Zero-point energy of HCdBr with the exact kinetic energy

In HCdBr, let ρ₁ and ρ₂ be the vectors from the central Cd to H and Br, in units of 1.657 and 2.439 Å, and θ the angle between them. Put uᵢ = 1/|ρᵢ|, zᵢ = 1 − uᵢ and d = cos θ + 1. With the commonest isotopes and the centre of mass removed, in cm⁻¹,

H = −6.092∇₁² − 0.03591∇₂² − (0.2322∇₁ + 0.1577∇₂)² + V₁ + V₂ + (6.092u₁² + 0.03591u₂²)(2150d + 80d²) + W,
V₁ = 140000z₁² − 23000z₁³ + 10000z₁⁶,
V₂ = 260000z₂² − 381000z₂³ + 20000000z₂⁶,
W = −3700z₁z₂.

The potential was fitted to B3LYP/def2-TZVPP gradients near equilibrium, except for the sixth powers, which were added to keep each Vᵢ above most of its quadratic term. The rounded numbers define H. Bound the lowest of its levels E₀ ≤ E₁ ≤ … with zero angular momentum. All claims are about this model, not about experiment.

Bounds, including any figure marked "at least", are rounded outwards (lower ones down, upper ones up), and the coefficients of inequalities in the safe direction. Gaps and percentages come from the printed bounds.

Three steps lead to a solvable operator below H. The term with the sum of gradients is the central Cd atom's kinetic energy, which is nonnegative and is dropped. By Sturm's theorem V₁ ≥ 125000z₁² and V₂ ≥ 211000z₂². And completing squares, −3700z₁z₂ ≥ −450z₁² − 7610z₂².

At zero angular momentum ψ depends only on the lengths ρᵢ and on c = cos θ, and on ρ₁ρ₂ψ each −∇ᵢ² acts as −∂²/∂ρᵢ² + uᵢ²L², with L² = −∂_c(1 − c²)∂_c. What is left therefore separates, since both bonds see the same angular operator L² + 2150d + 80d². Its lowest levels λ are at least 65.11 and 195.47, as found in Legendre polynomials with the potential among high degrees replaced by its minimum.

Each bond is then a Kratzer problem k(−∂²/∂ρ² + λu²) + Dz², with levels D(1 − g/n²) for g = D/k and n = v + ½ + √(g + λ + ¼), v = 0, 1, …. For Cd–H, k = 6.092 and D = 125000 − 450 = 124550, so g ≈ 20444.8 and the lowest has n − √g ≈ 0.728372 and an energy of at least 1259.29. For Cd–Br, k = 0.03591 and D = 211000 − 7610 = 203390, so g ≈ 5663880 and the lowest has n − √g ≈ 0.513732 and an energy of at least 87.78. Adding the two bonds' energies at the same λ, for quanta (v₁, v₂, angular), gives E₀ ≥ 1347.07 from (0, 0, 0), E₁ ≥ 1517.77 from (0, 1, 0), E₂ ≥ 1688.26 from (0, 2, 0) and E₃ ≥ 1858.54 from (0, 3, 0) (100 ms).

That bound on E₀ is 100.4 under the best upper bound below, or 6.9% of E₀. In the best trial state below (uncertified), the central atom's kinetic energy accounts for 34.2 of it, the lowered stretching curves for 60.5 and the cross terms for 3.4; the other 2.3 is gained by relaxing the state.

Now take ρ₁^151.6 exp(−151ρ₁) ρ₂^2069.1 exp(−2068ρ₂) (1 − cos θ)^64 times a polynomial in ρ₁, ρ₂ and cos θ. All integrals are rational multiples of its norm (3.3 s). The Ritz energy ε is an upper bound, and with E₁ ≥ 1517.77 and the variance σ², Temple's lower bound is ε − σ²/(1517.77 − ε), provided that the denominator is positive.

degree | functions | ε | σ² | Temple's bound | gap/E₀
0 | 1 | 1447.7 | 498.4 | 1440.5 | 0.50%
2 | 10 | 1447.5 | 112.7 | 1445.8 | 0.12%
4 | 35 | 1447.4235 | 0.4110 | 1447.4176 | 0.00041%
6 | 84 | 1447.42344 | 0.0006066 | 1447.42342 | 1.4×10⁻⁶%

So 1447.42342 ≤ E₀ ≤ 1447.42344 for HCdBr. The harmonic frequencies of this H are 1855.4, 406.8, 406.8 and 250.9, and half their sum, 1459.95, is too high by at least 12. The best state has ⟨z₁⟩ = 0.0102, ⟨z₂⟩ = 0.00110 and ⟨d⟩ = 0.015, uncertified.

Gaps and ratios use the printed bounds unless stated. Intermediate decimals and uncertified values are each rounded from full precision, but the half sum and the gain from relaxing use the printed ones. The final lower bound is the row of degree 6.